Seven spin-polarized electrons on Haldane's sphere at 2l = 18 with gate-screened repulsion

N = 7 spin-polarized electrons share the 19 orbitals of one Landau level on a sphere, a finite shell with l = 9. That is the value 2l = 3 N − 3 of Laughlin's ν = 1/3 state. With n_m the number of pairs of angular momentum 2l − m (m odd), and Haldane's pseudopotentials V_m as coefficients,
H = 0.1487 n₁ + 0.0487 n₃ + 0.027 n₅ + 0.0186 n₇ + 0.0143 n₉ + 0.012 n₁₁ + 0.0106 n₁₃ + 0.0097 n₁₅ + 0.0093 n₁₇.
These are the rounded values for 1/r − 1/√(r² + 4) (in units of e²/εℓ) in the n = 0 Landau level, with r the chord in magnetic lengths ℓ and radius √9. There is no neutralizing background. Bound the ground-state energy E.

Bounds are rounded outwards (lower ones down, upper ones up), and the certificate's constant down. Gaps come from the printed numbers, and the shares of the excess are rounded to sum to 100%.

The 9 numbers n_m ≥ 0 sum to 21. Spread evenly over the pair states they give 1.0482, the mean energy of all 50,388 states. The occupations 1000000111110000001 of the L_z orbitals give E ≤ 0.7687. An unrestricted determinant (70 ms) gives E ≤ 0.7136. The best vector in 1,656 occupation states (40 ms) gives E ≤ 0.5885. Gaps to the best upper bound are given as shares of the 0.4597 gained below that mean.

Minimizing ⟨H⟩ over mean n_m, under conditions that every state obeys, bounds E from below. The rank-k density multipole has the square G_k = 7 + 2 Σ R_k(m) n_m ≥ 0, where the 6j symbol in R_k(m) = 19(−1)^m{9 9 18−m; 9 9 k} makes it a polynomial in x = (18 − m)(19 − m)/180 − 1: R₁ = x, R₂ = (180 x² + x − 60)/119.
With G₁ alone, the minimum 0.4541 has n₅ = 7.56 and n₇ = 13.44, where R₁ ≈ 0.011, −0.267 and G₁ = 0. Dually, with rounded multipliers, every V_m ≥ 0.0266 + 0.0302 R₁, and Σ R_k n_m ≥ −3.5, so E ≥ 21·0.0266 − 3.5·0.0302 ≥ 0.4529.
With G₁ and G₂ alone, the minimum 0.5404 has n₃ = 42/17, n₅ = 14 and n₁₇ = 77/17, where R₂ ≈ −0.333, −0.504, 0.967 and G₁ = G₂ = 0. Dually, again with rounded multipliers, every V_m ≥ 0.0388 + 0.0542 R₁ + 0.0248 R₂, so E ≥ 21·0.0388 − 3.5·0.0790 ≥ 0.5383.
With G₁, …, G₃ alone, the minimum 0.5598 has n₃ ≈ 4.19, n₅ ≈ 10.86, n₁₃ = 203/38 and n₁₅ ≈ 0.607, where R₃ ≈ −0.424, −0.031, −0.187, −0.628 and G₁ = G₂ = G₃ = 0.
With G₁, …, G₆ alone, the minimum 0.5602 has n₃ ≈ 4.26, n₅ ≈ 10.67, n₁₁ ≈ 1.32, n₁₃ ≈ 2.99 and n₁₅ ≈ 1.75, where R₆ ≈ 0.301, −0.316, −0.046, −0.432, −0.035 and G₁ = G₂ = G₃ = G₆ = 0.
Each row gives the bound, and the multipole that its minimum violates most, both from unrounded n_m.
conditions | E ≥ | gap | worst multipole | time
G_k, k ≤ 1 | 0.4541 | 29% | G₂ = −11 | <1 ms
G_k, k ≤ 2 | 0.5404 | 10% | G₁₁ = −4.6 | <1 ms
G_k, k ≤ 3 | 0.5598 | 6.2% | G₁₁ = −4.2 | <1 ms
G_k, k ≤ 4 | 0.5598 | 6.2% | G₁₁ = −4.2 | <1 ms
G_k, k ≤ 5 | 0.5598 | 6.2% | G₁₁ = −4.2 | <1 ms
G_k, k ≤ 6 | 0.5602 | 6.2% | G₁₁ = −0.80 | 1 ms
G_k, k ≤ 8 | 0.5602 | 6.2% | G₁₁ = −0.80 | 2 ms
G_k, k ≤ 10 | 0.5602 | 6.2% | G₁₁ = −0.80 | 2 ms
G_k, k ≤ 12 | 0.5609 | 6.0% | all ≥ 0 | 2 ms
Onsager's choice, subtracting the potential's own multipole expansion, gives −0.7653 (gap 294%).

A rounded certificate for the full linear program subtracts
0.0294 G₁ + 0.0161 G₂ + 0.0042 G₃ + 0.0006 G₁₁ + 0.0009 G₁₂
from H, leaving the constant −0.358400 and pair energies ≥ 0.043709. So E ≥ 21·0.043709 − 0.358400 ≥ 0.5594. The best trial state's excess of 0.0291 over that sits, by unrounded values, in G₃ (42%), G₂ (29%), G₁₂ (12%), G₁₁ (6%) and n₉ (4%), with the other 7% in smaller terms. The unrounded certificate, which isn't printed, proves the stronger 0.5609.

For cubic O, O†O + OO† has no three-body part, so it constrains the n_m too. Its positivity for O = a†a†a† (T1: 23 blocks up to 3×3, 40 ms) gives 0.5616 (gap 5.9%). Adding O = a†a†a (T2: 27 blocks up to 9×9, 90 ms) gives 0.5818 (gap 1.5%). In all, 0.5818 ≤ E ≤ 0.5885, with the lower bound from the run with T2, whose own certificate isn't printed.

The mean n_m at each optimum, and the structure factor from all the unrounded n_m (uncertified):
m | x | spread evenly | linear program | + T1, T2 | best trial
1 | 0.70 | 4.30 | 0 | 0.00 | 0.01
3 | 0.33 | 3.81 | 4.39 | 6.50 | 7.00
5 | 0.01 | 3.32 | 10.13 | 5.08 | 4.14
7 | −0.27 | 2.82 | 0.66 | 2.67 | 2.54
9 | −0.50 | 2.33 | 0 | 1.76 | 2.27
11 | −0.69 | 1.84 | 1.01 | 1.63 | 2.03
13 | −0.83 | 1.35 | 2.79 | 1.61 | 1.60
15 | −0.93 | 0.86 | 2.01 | 1.19 | 1.01
17 | −0.99 | 0.37 | 0 | 0.56 | 0.41
G_k/7 for k = 1, …, 12, linear program: 0, 0, 0, 2.10, 1.84, 0.09, 0.94, 1.09, 1.36, 0.50, 0, 0.
+ T1, T2: 0.00, 0.05, 0.31, 1.50, 1.51, 1.16, 0.94, 0.74, 0.58, 0.47, 0.41, 0.45.
Best trial: 0.00, 0.07, 0.41, 1.24, 1.62, 1.31, 0.93, 0.65, 0.49, 0.42, 0.45, 0.53.

Adding ⟨H⟩ ≤ 0.5885 and extremizing each quantity proves that every ground state has ⟨n₁⟩ ≤ 0.11, 6.15 ≤ ⟨n₃⟩ ≤ 7.21, 7.59 ≤ ⟨G₅⟩ ≤ 14.64 and G₁ ≤ 0.236. As L(L + 1) = 90 G₁, its angular momentum is L ≤ 4, out of a possible 42.